A lower bound worked in full for sulfur trioxide (SO₃), (4e, 3o)

The model geometry is planar D3h, with these bond lengths in Å: each S–O 1.44. H is the Coulomb Hamiltonian of 4 electrons in the 3 natural orbitals of a ¹A₁ CASSCF/cc-pVDZ solution, with 18 inner orbitals (10 a₁, 2 b₁, 6 b₂) kept full.

Orbitals (C2v labels; main atomic weights):
1 (b₁): π(S–O2, S–O3); O2/O3 2p 61%, S 3p 19%
2 (a₂): nonbonding π; O2/O3 2p 97%
3 (b₁): π*(S–O); S 3p 48%, O2/O3 2p 34%

With E_pq = Σ_σ a†_pσ a_qσ, and leaving out the constant energy of the nuclei and inner orbitals, H = Σ h_pq E_pq + ½ Σ (pq|rs)(E_pq E_rs − δ_qr E_ps). The integrals below, rounded to whole millihartrees (mEh), define this finite model, whose lower bounds say nothing about the continuum. Those not related to them by permutation symmetry are zero.
h₁₁ = −1663, h₂₂ = −1680, h₃₃ = −1280, h₁₃ = −112
(11|11) = 393, (22|22) = 477, (33|33) = 439, (11|22) = 411, (11|33) = 407, (22|33) = 427
(12|12) = 175, (13|13) = 97, (23|23) = 126
(11|13) = 34, (12|23) = 137, (13|22) = 98, (13|33) = 36

Enclose its lowest singlet energy E by a trial state and a certificate short enough to check.

Energy bounds are rounded outwards (lower ones down, upper ones up), and floors on eigenvalues are rounded down. Gaps come from the printed energies.

The determinant Φ with occupations |220⟩ has E₀ = 2h₁₁ + 2h₂₂ + (11|11) + (22|22) + 4(11|22) − 2(12|12) = −4522. These orthogonal functions have its spin:
E₃₂²Φ/2, with coupling to Φ (23|23) = 126, lies −2h₂₂ + 2h₃₃ − (22|22) + (33|33) − 4(11|22) + 4(11|33) + 2(12|12) − 2(13|13) = 902 above it
E₃₁²Φ/2, with coupling to Φ (13|13) = 97, lies −2h₁₁ + 2h₃₃ − (11|11) + (33|33) − 4(11|22) + 4(22|33) + 2(12|12) − 2(23|23) = 974 above it
On Φ and these, H − E₀ has the lower triangle [0; 126, 902; 97, 175, 974]. The coefficients 1, −0.12, −0.08 give E ≤ −4522 − 23.1776/1.0208 ≤ −4544.70. Full CI, which is numerically exact, gives E ≤ −4544.725, so the correlation energy E₀ − E is 22.725 mEh.

On 4 electrons, H is a sum over pairs of K = (h + h′)/3 + v, where h and h′ act on the pair's two electrons and v is their repulsion. A singlet has on average 3 singlet and 3 triplet pairs. Each costs at least K's lowest eigenvalue for its spin (the D condition). The normalized pair 11 has 2×(−1663)/3 + 393 = −715.7, and 12 has (−1663 − 1680)/3 + 411 ± 175. Here are K's blocks, as rounded lower triangles, each with a floor on its eigenvalues that was proved by exact elimination.
Singlet 11, 13, 22, 33: [−715.7; −4.7, −477.0; 175.0, 193.7, −643.0; 97.0, −1.9, 126.0, −414.3] ≥ −902.3
Singlet 12, 23: [−528.3; 197.7, −433.7] ≥ −684.3
Triplet 12, 23: [−878.3; 76.3, −685.7] ≥ −905.0
Triplet 13: −671.0
So E ≥ −3×902.3 − 3×905.0 = −5421.9, a gap of 3860% of the correlation energy.

Holes give the Q condition. The full shell has the Fock elements F₁₁ = −1663 + 393 + 2×411 − 175 + 2×407 − 97 = 94, F₂₂ = −1680 + 477 + 2×411 − 175 + 2×427 − 126 = 172, F₃₃ = −1280 + 439 + 2×407 − 97 + 2×427 − 126 = 604 and F₁₃ = 17, and the energy tr(h + F) = −3753. Its 2 holes have −F for h and the same repulsion, and form one singlet pair.
Singlet 11, 13, 22, 33: [205.00; 24.04, −194.00; 175.00, 193.75, 133.00; 97.00, 26.87, 126.00, −769.00] ≥ −791.73
Singlet 12, 23: [320.00; 218.00, −223.00] ≥ −299.69
So E ≥ −3753 − 791.73 = −4544.73, which is exact but for rounding, since any state of one pair is allowed.